A one-dimensional complex A₃BC with contact forces

The real line holds three bosons A of mass 1 and charge −1, one particle B of mass 4 and charge −1 and one particle C of mass 2 and charge 4. H = Σpᵢ²/2mᵢ + Σgᵢⱼδ(xᵢ − xⱼ) over ten pairs (ħ = 1), with the charges' products g(AA) = 1, g(AB) = 1, g(AC) = −4 and g(BC) = −4. Is A₃BC stable, and where is the bottom E of its spectrum?

Decimal bounds, including those on the margin of stability, are rounded outwards (lower ones down, upper ones up). Percentages come from the printed bounds.

A pair of reduced mass μ has the cusp exp(−κ|x|), with κ = −μg: κ(AA) = −1 × 1/2 = −1/2, κ(AB) = −1 × 4/5 = −4/5, κ(AC) = 4 × 2/3 = 8/3 and κ(BC) = 4 × 4/3 = 16/3. So AC is bound at −½ × 8/3 × 4 = −16/3 and BC is bound at −½ × 16/3 × 4 = −32/3.

Hall–Post: the internal kinetic energy is the sum of the pairs' relative ones with weights (mᵢ + mⱼ)/9, and each weight divides that pair's energy. Dropping the AA and AB repulsion leaves E ≥ −3 × (16/3)/(1/3) − (32/3)/(2/3) = −64.

Barta: E is at least the least Hψ/ψ of any positive ψ. The product ψ of the ten cusps cancels every δ, and decays in each gap at the rate a = Σκ of the pairs spanning it. With vᵢ = −∂ᵢ ln ψ/mᵢ, the ten orderings up to reflection have
ordering | a | v | Hψ/ψ = −Σ½mv² | probability, rounded to sum to 1
AAABC | 13/15, 41/15, 28/5, 40/3 | −13/15, −28/15, −43/15, −29/15, 20/3 | −4361/75 | 0.0231
AAACB | 13/15, 41/15, 28/5, 44/15 | −13/15, −28/15, −43/15, 4/3, 11/15 | −227/25 | 0.1049
AABAC | 13/15, 41/15, 133/15, 40/3 | −13/15, −28/15, −23/15, −67/15, 20/3 | −1531/25 | 0.0146
AABCA | 13/15, 41/15, 133/15, 13/15 | −13/15, −28/15, −23/15, 4, 13/15 | −5219/225 | 0.2241
AACAB | 13/15, 41/15, 27/5, 44/15 | −13/15, −28/15, −4/3, 37/15, 11/15 | −601/75 | 0.1087
AACBA | 13/15, 41/15, 27/5, 13/15 | −13/15, −28/15, −4/3, 17/15, 13/15 | −171/25 | 0.3680
ABAAC | 13/15, 27/5, 133/15, 40/3 | −13/15, −17/15, −52/15, −67/15, 20/3 | −4753/75 | 0.0074
ABACA | 13/15, 27/5, 133/15, 13/15 | −13/15, −17/15, −52/15, 4, 13/15 | −5699/225 | 0.1135
ACAAB | 13/15, 133/15, 27/5, 44/15 | −13/15, −4, 52/15, 37/15, 11/15 | −5963/225 | 0.0335
BAAAC | 44/15, 27/5, 133/15, 40/3 | −11/15, −37/15, −52/15, −67/15, 20/3 | −4841/75 | 0.0022
The least value, in BAAAC, proves E ≥ −4841/75 ≥ −64.5467. The probabilities go as 1/Πa, and averaging with their unrounded values gives E ≤ −16.1445.

The v need not be a gradient. Squaring ∂ᵢ + mᵢvᵢ proves E ≥ −max Σ½mv² whenever the separation speeds of two neighbours, before and after their exchange, add up to at least −2g: −2 for AA, −2 for AB, 8 for AC and 8 for BC. The optimum rounds to this, with v reversed and negated in mirror images.
ordering | v | Σ½mv²
AAABC | −0.19, −1.19, −2.19, −1.11, 4.02 | 21.74875
AAACB | −1.61, −2.61, −3.61, −0.61, 2.26 | 21.80545
AABAC | 0, −0.84, −0.68, −3.76, 3.66 | 21.742
AABCA | −1.17, −2.17, −1.48, 2.89, 3.47 | 21.79225
AACAB | −2.56, −3.56, −1.45, 3.55, 1.36 | 21.71655
AACBA | −2.54, −3.54, −1.75, 1.88, 2.07 | 21.76535
ABAAC | −0.01, −0.3, −2.46, −3.46, 3.55 | 21.79415
ABACA | −0.91, −0.99, −3.68, 2.53, 3.52 | 21.74155
ACAAB | −3.51, −2.39, 3.5, 2.5, 0.58 | 21.79495
BAAAC | 0, −1.35, −2.35, −3.35, 3.53 | 21.74465
In AABCA, for instance, AA has 2 × (−1) = −2, AB has 0.69 − 2.69 = −2 with ABACA, BC has 4.37 + 3.63 = 8 with AACBA and CA has 0.58 + 7.42 = 8 with AABAC. Hence E ≥ −21.80545.

For an upper bound, let the rate in a gap depend freely on the two groups that it separates: a = 1.9 for A–A₂BC, 5.4 for B–A₃C, 10.5 for C–A₃B, 4.2 for A₂–ABC, 7.2 for AB–A₂C, 8.9 for AC–A₂B and 6.5 for BC–A₃.
ordering | probability, rounded to sum to 1 | v | Σ½mv² | contacts Σga
AAABC | 0.0549 | −1.9, −2.3, −2.3, −1, 5.25 | 36.66 | 1.9 + 4.2 + 6.5 − 42 = −29.4
AAACB | 0.1067 | −1.9, −2.3, −2.3, 0.55, 1.35 | 11.04 | 1.9 + 4.2 − 26 − 21.6 = −41.5
AABAC | 0.0401 | −1.9, −2.3, −1.175, −1.6, 5.25 | 36.05 | 1.9 + 4.2 + 8.9 − 42 = −27
AABCA | 0.2216 | −1.9, −2.3, −1.175, 3.5, 1.9 | 21.27 | 1.9 + 4.2 − 35.6 − 7.6 = −37.1
AACAB | 0.0964 | −1.9, −2.3, −1.5, 1.8, 1.35 | 11.97 | 1.9 − 16.8 − 28.8 + 5.4 = −38.3
AACBA | 0.2739 | −1.9, −2.3, −1.5, 1.325, 1.9 | 12.02 | 1.9 − 16.8 − 28.8 + 1.9 = −41.8
ABAAC | 0.0234 | −1.9, −1.325, −1.7, −1.6, 5.25 | 35.60 | 1.9 + 7.2 + 8.9 − 42 = −24
ABACA | 0.1293 | −1.9, −1.325, −1.7, 3.5, 1.9 | 20.82 | 1.9 + 7.2 − 35.6 − 7.6 = −34.1
ACAAB | 0.0455 | −1.9, −3.5, 1.7, 1.8, 1.35 | 20.77 | −7.6 − 35.6 + 7.2 + 5.4 = −30.6
BAAAC | 0.0082 | −1.35, −1.8, −1.7, −1.6, 5.25 | 35.55 | 5.4 + 7.2 + 8.9 − 42 = −20.5
The unrounded entries give E ≤ −18.4639, and sums of 3, 8 and 24 such functions, with identical particles told apart and then symmetrized, give −18.7359, −19.2190 and −19.3931 (3.6 s).

Against E ≤ −19.3931, relative gaps are 230% for Hall–Post, 233% for Barta and 12% for the unrounded v, whose bound is −21.7665 (30 ms). Dropping the AA repulsion lowers that to −24.641. Dropping the AB repulsion lowers that to −25.893. Uncertified, the optimum's multipliers (and the trial state) give probability 0.188 (0.252) to AACBA, 0.195 (0.225) to AABCA and 0.134 (0.132) to ABACA, the trial state's three likeliest orderings, while ⟨δ⟩ is 0.71 (0.91) for AA, 1.05 (1.41) for AB, 2.37 (2.10) for AC and 5.09 (5.13) for BC.

The same bound on the fragments gives thresholds of at least −18.9247 for A + A₂BC, at least −15.2888 for A₂ + ABC, at least −13.4274 for B + A₃C, −32/3 for BC + A₃, at least −9.7979 for AB + A₂C, −16/3 for AC + A₂B and 0 for C + A₃B. So A₃BC is stable, by at least 0.4684, or about 2.4% of |E|.